Delsarte–Yudin and Cohn–Woo three-point bounds for 14 particles on the sphere S⁸ with the softened repulsion 1/(r² + 0.6)^(3/2)

N = 14 classical particles lie on the unit sphere in ℝ⁹, and r is the chord between two. The energy E sums 1/(r² + 0.6)^(3/2) over all 91 pairs, and E₀ is its minimum.

Bounds are rounded outwards (lower ones down, upper ones up). The percentages that pairs and triples leave or close come from the printed bounds.

With t = x·y = 1 − r²/2, a pair has f(t) = 1/(2.6 − 2t)^(3/2). The zonal polynomials of S⁸ are P₁ = t, P₂ = (9t² − 1)/8, P₃ = (11t³ − 3t)/8, P₄ = (143t⁴ − 66t² + 3)/80, … By the addition theorem, each structure factor S_k = 1 + (1/7) Σ_pairs P_k(t) is a sum of squares. For h = Σ c_k P_k,
E = 98 c₀ − 7 h(1) + Σ_pairs (f − h) + 7 Σ_(k≥1) c_k S_k,
so E₀ ≥ 98 c₀ − 7 h(1) if h ≤ f and c₁, c₂, … ≥ 0.

Where should h touch f? The uniform moments are ⟨t^j⟩ = 0, 1/9, 0, … If S₁ to S_m vanished, a particle's 13 partners would have Σ t^j = 14⟨t^j⟩ − 1 = −1, 5/9, −1, … up to j = m. Rule m, the Gauss or Radau quadrature for these sums, puts w partners at each root t of a polynomial. As f's derivatives are nonnegative, its Hermite interpolant there is an h ≤ f. Each has c_k ≥ 0, and proves E₀ ≥ 7 Σ w f. The last column is the rule's own 1 + Σ w P_(m+1)(t), which no real configuration can make negative. All entries are calculated from the unrounded t and w.
m | polynomial | t (w) | f(t) | lower bound | S_(m+1)
1 | 13t + 1 | −1/13 (13) | 0.2188 | 19.912 | −0.54
2 | (t + 1)(27t + 1) | −1 (0.54), −1/27 (12.46) | 0.1014, 0.2287 | 20.330 | 0.63
At m = 3, 9t² + 18t + 1 has a root outside (−1, 1). Rule 2 has S₄ = 2.0, S₅ = 0.38, S₆ = 1.4, S₇ = 0.51, S₈ = 1.6, and nothing negative up to k = 14, so by duality those degrees add nothing.

For an explicit h of degree 2, round the nodes to −1, 0, 0 (doubled where h is tangent). Calculated unrounded and shown to 5 decimals, f's divided differences are
order 0: 0.10136, 0.23853, 0.23853
order 1: 0.13717, 0.27523
order 2: 0.13806
h = 0.10136 + 0.13717(t + 1) + 0.13806(t + 1)t
= 0.23853 + 0.27523t + 0.13806t²
= 0.25387 + 0.27523 P₁ + 0.12272 P₂.
Here f − h = (t + 1)t² f⁽³⁾(ξ)/6 ≥ 0, h(1) = 0.6518 and E₀ ≥ 20.31.

Could real particles follow rule 2? Call its shells A, B. The polynomials ℓ_a = Σ ℓ_ak P_k that are 1 on shell a and 0 on the others are −0.0385 − 1.0385 P₁, 1.0385 + 1.0385 P₁. Sums of their products would be uniform averages, so a pair in shell c, at t, would carry 14 Σ ℓ_ak ℓ_bk P_k(t)/n_k − ℓ_a(1)δ_bc − ℓ_b(1)δ_ac triangles with the other sides a and b, where n_k = 1, 9 counts harmonics. The table uses the unrounded t and ℓ.
ab on c | Gram determinant | count
AA on A | −4 | 0.497
AB on A | −1.075 | −0.959
BB on A | −0.005 | 13.42
AA on B | −1.075 | −0.041
AB on B | −0.005 | 0.58
BB on B | 0.996 | 10.882
The count is negative for AB on A and AA on B. The count is positive, although a negative determinant forbids the triangle, for AA on A, BB on A and AB on B.

For three distinct particles x, y, z let u = x·y, v = x·z, p = y·z − uv and q = (1 − u²)(1 − v²). The zonal polynomials of the azimuths about x become Q₀ = 1, Q₁ = p, Q₂ = (8p² − q)/7, Q₃ = (10p³ − 3pq)/7, Q₄ = (40p⁴ − 20p²q + q²)/21, Q₅ = (56p⁵ − 40p³q + 5pq²)/21, … Averaged over triples, M_k[i, j] = 12⟨u^i v^j Q_k⟩ + ⟨u^(i+j) (1 − u²)^k⟩ is positive semidefinite, by the same addition theorem, and the Gram determinant requires q ≥ p². A semidefinite program adds this up to total degree D, and interval arithmetic verifies its bound.
D | moments | nearest shells t (w) with w > 0.06, uncertified | lower bound | seconds
4 | 10 | −1 (0.5), −0.09 (4), −0.01 (8.4) | 20.360 | 0.09
6 | 22 | −0.91 (0.7), −0.08 (5.1), −2×10⁻⁵ (7.2) | 20.3890 | 0.3
8 | 40 | −1 (0.2), −0.95 (0.3), −0.33 (1.3), −0.01 (11.3) | 20.4221 | 0.2
10 | 66 | −1 (0.4), −0.25 (2.2), 0 (10.4) | 20.4233 | 1.0
12 | 101 | −1 (0.4), −0.25 (2.2), 0 (10.4) | no gain | 2.5
14 | 146 | −1 (0.4), −0.25 (2.2), 0 (10.4) | no gain | 3.2

The best of 1000 numerical descents has, numerically, 2 kinds of site (12 + 2). Its pairs lie at t = −1 (×1), −1/2 (×12), 0 (×78), where f = 0.1014, 0.1464, 0.2385. Its verified energy gives 20.4233 ≤ E₀ ≤ 20.4634. Random positions average 25.178, so the correlation energy (the amount that the upper bound saves) is 4.715. Pairs alone leave 2.8% of the correlation energy. Triples close 22.5% of that at D = 4, 44.2% at D = 6, 69.0% at D = 8, 69.9% at D = 10, 69.9% at D = 12 and 69.9% at D = 14, leaving 0.85%.

At D = 6 the gain over pairs (uncertified) falls to 14% without M₁ and 24% without M₂. It stays above 95% without any one of q ≥ p², M₀ and M₃. At D = 12, S₁ to S₄ are 0, 0.037, 0.71, 1.8 in the relaxed optimum (where 0 means under 10⁻⁴) and 0, 0.018, 0.88, 1.5 in the trial. On the trial, the certificate's slack comes from M₂ (53%), penalized triangles (27%), pairs off the contacts (12%), M₀ (8%) and smaller terms (under 1%). No pair's slack can exceed the gap, so interval bounds on it show that a ground state has every r in [0, 0.08] or [0.67, 2].